A massless particle in an algebraic well in one dimension: local-energy bounds for a nonlocal operator

In the continuum in one dimension (ħ = c = 1), H = |p| + V(r), where |p| = √(−∇²), r = |x| and V = −25/(1 + r)⁴. Bound the lowest level E for even parity and odd parity. Gaps are relative to the binding energy.

Bounds are rounded outwards (lower ones down, upper ones up). Gaps come from the printed numbers.

Dividing out x turns the odd sector into the radial problem in D = 3 dimensions, and the even one has D = 1. The kernel of |p| is negative off the diagonal, so Barta's inequality survives: E ≥ inf L, with L = V + (|p|ψ)/ψ, for any positive ψ. Take ψ = z^h Q(z), with z = a²/(a² + r²), h = (D + 1)/2 and a polynomial Q. Since z^h is the Poisson kernel, |p| acts on it by a derivative in a, and further derivatives give |p|z^(h+j) = z^h Tⱼ(z)/a, with T₀ = 2hz − 1 and Tⱼ₊₁ = Tⱼ + [Tⱼ/2 − (1 − z)(hTⱼ + zTⱼ′)]/(h + j). For each number of terms, a is chosen anew and linear programs choose Q, which is rounded to integers, and interval arithmetic proves each infimum. The tables show L at a few radii, the Ritz upper bound from the same functions, and the gap between the two bounds.

For even parity, D = 1, and the recursion starts with T₀ = −1 + 2z, T₁ = −1/2 − 2z + 4z², T₂ = −3/8 − 3z/4 − 3z² + 6z³ and T₃ = −5/16 − z/2 − z² − 4z³ + 8z⁴.
- a = 0.12 and Q = 1 give L = V + (−25 + 50z)/3 ≥ −16.7, tightest at r = 0. This ψ has ⟨|p|⟩ = 25/6 and ⟨V⟩ ≈ −19.463.
- a = 0.12 and Q = 14 + z give L = V + (−725 + 1300z + 200z²)/(6Q) ≥ −16.5, tightest at r ≈ 0 and 0.16.
- a = 0.08 and Q = 34 − 34z + 15z² give L = V + (−4525 + 24950z − 36200z² + 18000z³)/(16Q) ≥ −15.75, tightest at r ≈ 0, 0.038 and 0.18.
- a = 0.1 and Q = 61 − 20z − 20z² + 21z³ give L = V + (−4005 + 13320z − 3280z² − 16320z³ + 13440z⁴)/(8Q) ≥ −15.66, tightest at r ≈ 0.058 and 0.17.
- a = 0.08 and Q = 86 − 90z − 18z² + 200z³ − 224z⁴ + 83z⁵ give L ≥ −15.49, tightest at r ≈ 0, 0.031, 0.074 and 0.17.
terms | L(0.01) | L(0.03) | L(0.06) | L(0.15) | L(0.3) | lower | upper | gap | lower bound's time
1 | −15.8 | −14.9 | −14.8 | −16.1 | −14.8 | −16.7 | −15.29 | 9.2% | 10 ms
2 | −15.5 | −14.7 | −14.8 | −16.5 | −15.1 | −16.5 | −15.29 | 7.9% | 0.3 s
3 | −15.19 | −15.64 | −15.27 | −15.63 | −14.69 | −15.75 | −15.303 | 2.9% | 0.3 s
4 | −14.96 | −15.15 | −15.65 | −15.63 | −14.54 | −15.66 | −15.307 | 2.3% | 0.4 s
6 | −15.07 | −15.48 | −15.43 | −15.46 | −14.42 | −15.49 | −15.310 | 1.2% | 0.5 s
With up to eight terms Ritz reaches −15.314, which leaves a gap of 1.2% of the binding energy, itself about 15.3.

For odd parity, D = 3, and the recursion starts with T₀ = −1 + 4z, T₁ = −1/4 − 2z + 6z², T₂ = −1/8 − z/2 − 3z² + 8z³ and T₃ = −5/64 − z/4 − 3z²/4 − 4z³ + 10z⁴.
- a = 0.2 and Q = 1 give L = V + (−5 + 20z) ≥ −10, tightest at r = 0. This ψ has ⟨|p|⟩ = 15/2 and ⟨V⟩ ≈ −14.2186.
- a = 0.2 and Q = 3 + 2z give L = V + (−35 + 80z + 120z²)/(2Q) ≥ −8.7, tightest at r ≈ 0 and 0.34.
- a = 0.15 and Q = 15 − 22z + 12z² give L = V + (−220 + 1960z − 3360z² + 1920z³)/(3Q) ≥ −7.24, tightest at r ≈ 0.096 and 0.36.
- a = 0.15 and Q = 41 − 73z + 61z² − 17z³ give L = V + (−9295 + 90800z − 194640z² + 177920z³ − 54400z⁴)/(48Q) ≥ −7.04, tightest at r ≈ 0.11 and 0.34.
- a = 0.15 and Q = 221 − 474z + 514z² − 152z³ − 172z⁴ + 119z⁵ give L ≥ −6.818, tightest at r ≈ 0.15 and 0.30.
terms | L(0.03) | L(0.1) | L(0.2) | L(0.4) | L(1) | lower | upper | gap | lower bound's time
1 | −7.65 | −6.08 | −7.06 | −7.51 | −5.79 | −10 | −6.718 | 49% | 9 ms
2 | −6.27 | −5.58 | −7.68 | −8.60 | −6.72 | −8.7 | −6.740 | 29% | 0.3 s
3 | −4.34 | −7.20 | −6.66 | −7.20 | −5.66 | −7.24 | −6.745 | 7.3% | 0.3 s
4 | −5.46 | −6.97 | −6.76 | −6.98 | −5.47 | −7.04 | −6.750 | 4.3% | 0.3 s
6 | −6.031 | −6.779 | −6.788 | −6.718 | −5.248 | −6.818 | −6.7506 | 1.0% | 0.4 s
With up to eight terms Ritz reaches −6.7514, which leaves a gap of 0.99% of the binding energy, itself about 6.75.

The step from even parity to odd parity is between 8.49 and 8.74.